A characteristic polynomial for the quantum dimer model on a graph of ten sites and 17 bonds

The bonds ⟨ij⟩ are 1–2, 1–3, 2–3, 2–4, 3–4, 3–5, 3–6, 4–6, 4–7, 4–8, 5–6, 6–8, 6–9, 7–8, 8–9, 8–10, 9–10. The states are the coverings of all sites by disjoint bonds. Each way of re-pairing two dimers has amplitude −t, and adds v to the energy of the covering that allows it. Enclose the lowest eigenvalue E₀ for
  (a) t = 1; v = −2
  (b) t = 2; v = 3
  (c) t = 3; v = 1
  (d) t = 2; v = −3

Bounds are rounded outwards (lower ones down, upper ones up). Percentages come from the rounded numbers as printed.

(a) No off-diagonal element is positive, so by Perron–Frobenius some ground state is nonnegative and has every symmetry. Up to the site permutation (1 10)(2 9)(3 8)(4 6)(5 7), the amplitudes (with their weights) are ψ₁ on [1–2 3–4 5–6 7–8 9–10] (2), ψ₂ on [1–2 3–5 4–6 7–8 9–10] (1), ψ₃ on [1–2 3–5 4–7 6–9 8–10] (2). The weight w counts the configurations that share an amplitude. H is symmetric for the squared norm Σ wψ², and ⟨H⟩ = Σ wψ(Hψ)/Σ wψ². On the amplitudes, H acts as
  (Hψ)₁ = −4ψ₁ − ψ₂ − ψ₃
  (Hψ)₂ = −2ψ₁ − 4ψ₂
  (Hψ)₃ = −ψ₁ − 2ψ₃
The sums of the principal minors, size by size, are −4 − 4 − 2 = −10; 14 + 7 + 8 = 29; −24. So q(x) = det(x − H) = x³ + 10x² + 29x + 24 = (x + 3)(x² + 7x + 8). The lowest root is E₀ = −7/2 − √17/2 ≈ −5.5616.

(b) Now
  (Hψ)₁ = 6ψ₁ − 2ψ₂ − 2ψ₃
  (Hψ)₂ = −4ψ₁ + 6ψ₂
  (Hψ)₃ = −2ψ₁ + 3ψ₃
The minors add to 6 + 6 + 3 = 15; 28 + 14 + 18 = 60; 60. So q(x) = x³ − 15x² + 60x − 60.

Expand about a whole number just below the spectrum: q(1 + u) = u³ − 12u² + 33u − 14. The roots u are real because H is Hermitian, and positive because the signs alternate. With cₖ the coefficient of uᵏ, Σ 1/u = −c₁/c₀ and Σ 1/u² = (c₁² − 2c₀c₂)/c₀², and each sum exceeds the term of the lowest root. Σ 1/u = 33/14 gives E₀ ≥ 1.4242 (Newton's step), and Σ 1/u² = (33² − 2·14·12)/14² gives E₀ ≥ 1 + 14/√753 ≥ 1.5101. The quotient of the sums is a weighted mean of the roots, so E₀ ≤ 1 + 33·14/753 ≤ 1.6136. The trial state ψ = (8, 7, 11) has Hψ = (12, 10, 17) and ⟨H⟩ = (192 + 70 + 374)/(128 + 49 + 242) = 636/419 ≤ 1.5179.

Hence 1.5101 ≤ E₀ ≤ 1.5179, a gap of 0.53% of the trial energy's depth below the best unsymmetrized configuration (at 3). Numerically (uncertified) E₀ ≈ 1.51739, so the lower bound has 93% of the slack.

(c) Now
  (Hψ)₁ = 2ψ₁ − 3ψ₂ − 3ψ₃
  (Hψ)₂ = −6ψ₁ + 2ψ₂
  (Hψ)₃ = −3ψ₁ + ψ₃
The minors add to 2 + 2 + 1 = 5; −14 − 7 + 2 = −19; −32. So q(x) = x³ − 5x² − 19x + 32.

Now q(−4 + u) = u³ − 17u² + 69u − 36. Σ 1/u = 23/12 gives E₀ ≥ −3.4783, and Σ 1/u² = (69² − 2·36·17)/36² gives E₀ ≥ −4 + 36/√3537 ≥ −3.3947. Their quotient gives E₀ ≤ −4 + 69·36/3537 ≤ −3.2977. The trial state ψ = (6, 7, 4) has Hψ = (−21, −22, −14) and ⟨H⟩ = (−252 − 154 − 112)/(72 + 49 + 32) = −518/153 ≤ −3.3856.

Hence −3.3947 ≤ E₀ ≤ −3.3856, a gap of 0.21% of the trial energy's depth below the best unsymmetrized configuration (at 1). Numerically E₀ ≈ −3.38982, so the lower bound has 54% of the slack.

(d) Now
  (Hψ)₁ = −6ψ₁ − 2ψ₂ − 2ψ₃
  (Hψ)₂ = −4ψ₁ − 6ψ₂
  (Hψ)₃ = −2ψ₁ − 3ψ₃
The minors add to −6 − 6 − 3 = −15; 28 + 14 + 18 = 60; −60. So q(x) = x³ + 15x² + 60x + 60.

Now q(−10 + u) = u³ − 15u² + 60u − 40. Σ 1/u = 3/2 gives E₀ ≥ −9.3334, and Σ 1/u² = (60² − 2·40·15)/40² gives E₀ ≥ −10 + 40/√2400 ≥ −9.1836. Their quotient gives E₀ ≤ −10 + 60·40/2400 ≤ −9.0000. The trial state ψ = (3, 4, 1) has Hψ = (−28, −36, −9) and ⟨H⟩ = (−168 − 144 − 18)/(18 + 16 + 2) = −55/6 ≤ −9.1666.

Hence −9.1836 ≤ E₀ ≤ −9.1666, a gap of 0.54% of the trial energy's depth below the best unsymmetrized configuration (at −6). Numerically E₀ ≈ −9.1710, so the lower bound has 74% of the slack.